The lowest band of a two-dimensional electron in a reversing magnetic field

H = −∂²/∂x² + (−i∂/∂y − A(x))² + V(x) acts in the continuum plane. The field B = A′ is 2 for x < 0, 1 for 0 < x < 1, −1 for 1 < x < 2.5 and 1 for x > 2.5, and A(0) = 0. V is 0.5 for 1 < x < 2.5, and otherwise 0. Enclose E, the bottom of the spectrum.

Bounds are rounded outwards (lower ones down, upper ones up), and the least values of G and the parabolas' minima are rounded down. Gaps come from the printed numbers.

Here A = 2x, x, −x + 2 and x − 3 in turn. For ψ = e^(iky)f(x), the potential for f is (A − k)² + V, with lowest level E(k). The commutator of the two velocities gives H ≥ B + V ≥ −0.5. Keeping some kinetic energy, H ≥ −0.75∂²/∂x² + ½B + V, a potential with steps 1, 0.5, 0 and 0.5 whose spectrum starts above 0.402.

From above, take f = 5 + 4x − x² on −1 < x < 5, and 0 elsewhere.
x | ∫f² | ∫f′² | ∫Af² | ∫A²f²
−1 to 0 | 46/5 | 76/3 | −73/15 | 424/105
0 to 1 | 226/5 | 28/3 | 259/10 | 642/35
1 to 2.5 | 18393/160 | 3/2 | 3369/128 | 120093/4480
2.5 to 5 | 2875/32 | 215/6 | 8375/384 | 80375/2688
The best k is ⟨A⟩ ≈ 0.2668, with energy 0.2778 + 0.3051 − 0.0712 + 0.2218 (the last from V), so E ≤ 0.734.

At k = 0.3, for any continuous F, expanding ∫(f′ + Ff)² ≥ 0 bounds E(k) by the least of G = F′ − F² + (A − 0.3)² + V.
x | F | G | least
below 0 | −0.86 + 1.4x | 0.7504 + 1.208x + 2.04x² | 0.571
0 to 0.25 | −0.86 + 1.24x | 0.5904 + 1.5328x − 0.5376x² | 0.590
0.25 to 0.5 | −0.77 + 0.88x | 0.3771 + 0.7552x + 0.2256x² | 0.580
0.5 to 0.75 | −0.65 + 0.64x | 0.3075 + 0.232x + 0.5904x² | 0.571
0.75 to 1 | −0.47 + 0.4x | 0.2691 − 0.224x + 0.84x² | 0.573
1 to 1.25 | 0.05 − 0.12x | 3.2675 − 3.388x + 0.9856x² | 0.572
1.25 to 1.5 | −0.15 + 0.04x | 3.4075 − 3.388x + 0.9984x² | 0.571
1.5 to 1.75 | −0.21 + 0.08x | 3.4259 − 3.3664x + 0.9936x² | 0.574
1.75 to 2 | −0.21 + 0.08x | 3.4259 − 3.3664x + 0.9936x² | 0.577
2 to 2.25 | −0.05 | 3.3875 − 3.4x + x² | 0.587
2.25 to 2.5 | 0.4 − 0.2x | 3.03 − 3.24x + 0.96x² | 0.600
2.5 to 2.75 | −0.8 + 0.28x | 10.53 − 6.152x + 0.9216x² | 0.581
2.75 to 3 | −1.46 + 0.52x | 9.2784 − 5.0816x + 0.7296x² | 0.600
3 to 3.25 | −1.82 + 0.64x | 8.2176 − 4.2704x + 0.5904x² | 0.574
3.25 to 3.5 | −2.21 + 0.76x | 6.7659 − 3.2408x + 0.4224x² | 0.597
3.5 to 3.75 | −2.35 + 0.8x | 6.1675 − 2.84x + 0.36x² | 0.580
3.75 to 4 | −2.5 + 0.84x | 5.48 − 2.4x + 0.2944x² | 0.590
above 4 | −2.74 + 0.9x | 4.2824 − 1.668x + 0.19x² | 0.621
So E(0.3) ≥ 0.571, against an uncertified estimate of 0.674.

Outside −4.5 ≤ k ≤ 5, |A − k| ≥ 4 for 0 ≤ x ≤ 2.5. Any zero of A − k then has 2.5 magnetic lengths of uniform field on each side. Cut out with Neumann ends, that oscillator starts above 0.98|B|, and the potential is higher everywhere else, so E(k) ≥ 0.98. In between, E(k) − k² is a minimum of functions linear in k, so it's concave and lies above its chords. Fine step potentials bound E(k) at each node:
k | E(k) ≥ | parabola below E back to the last node (rounded) | its minimum
−4.5 | 1.999 | – | –
−3.2 | 1.999 | k² + 7.7000k + 16.3990 | 1.576 at −3.85
−2 | 1.972 | k² + 5.1775k + 8.3270 | 1.625 at −2.59
−0.7 | 1.363 | k² + 2.2315k + 2.4351 | 1.190 at −1.12
0 | 0.729 | k² − 0.2057k + 0.7290 | 0.729 at 0
0.3 | 0.673 | k² − 0.4867k + 0.7290 | 0.669 at 0.24
0.4 | 0.683 | k² − 0.6000k + 0.7630 | 0.673 at 0.3
0.9 | 0.876 | k² − 0.9140k + 0.8886 | 0.679 at 0.46
1.4 | 0.988 | k² − 2.0760k + 1.9344 | 0.856 at 1.04
2 | 0.999 | k² − 3.3817k + 3.7623 | 0.903 at 1.69
2.7 | 0.999 | k² − 4.7000k + 6.3990 | 0.876 at 2.35
3.5 | 0.999 | k² − 6.2000k + 10.4490 | 0.839 at 3.10
4.2 | 0.999 | k² − 7.7000k + 15.6990 | 0.876 at 3.85
5 | 0.999 | k² − 9.2000k + 21.9990 | 0.839 at 4.60
The weakest stretch, 0 to 0.3, gives E ≥ 0.669.

Finite elements at k = 0.281 give E ≤ 0.673688. Adding nodes where the bound is weakest, with each E(k) bounded to five places:
nodes | weakest k | lower | gap/max abs(B) | seconds
2 | 0.30 | −22 | 11 | 0.8
4 | −2.11 | −3.8 | 2.2 | 1
7 | −0.69 | 0.25 | 0.21 | 2
11 | 0.37 | 0.593 | 0.040 | 4
16 | 0.27 | 0.673595 | 4.7e-5 | 5
With 16 nodes, the parabolas stay above the unrounded upper bound outside [0.24, 0.3], so any minimizing k lies there.

At k = 0.281, ⟨x⟩ ≈ 2.15, ⟨(A − k)²⟩ ≈ 0.263 and E″ ≈ 1.4, and the regions hold 0.0360, 0.1637, 0.3769 and 0.4234 of the state (uncertified). The band dips at least 0.326 below the bulk Landau level 1.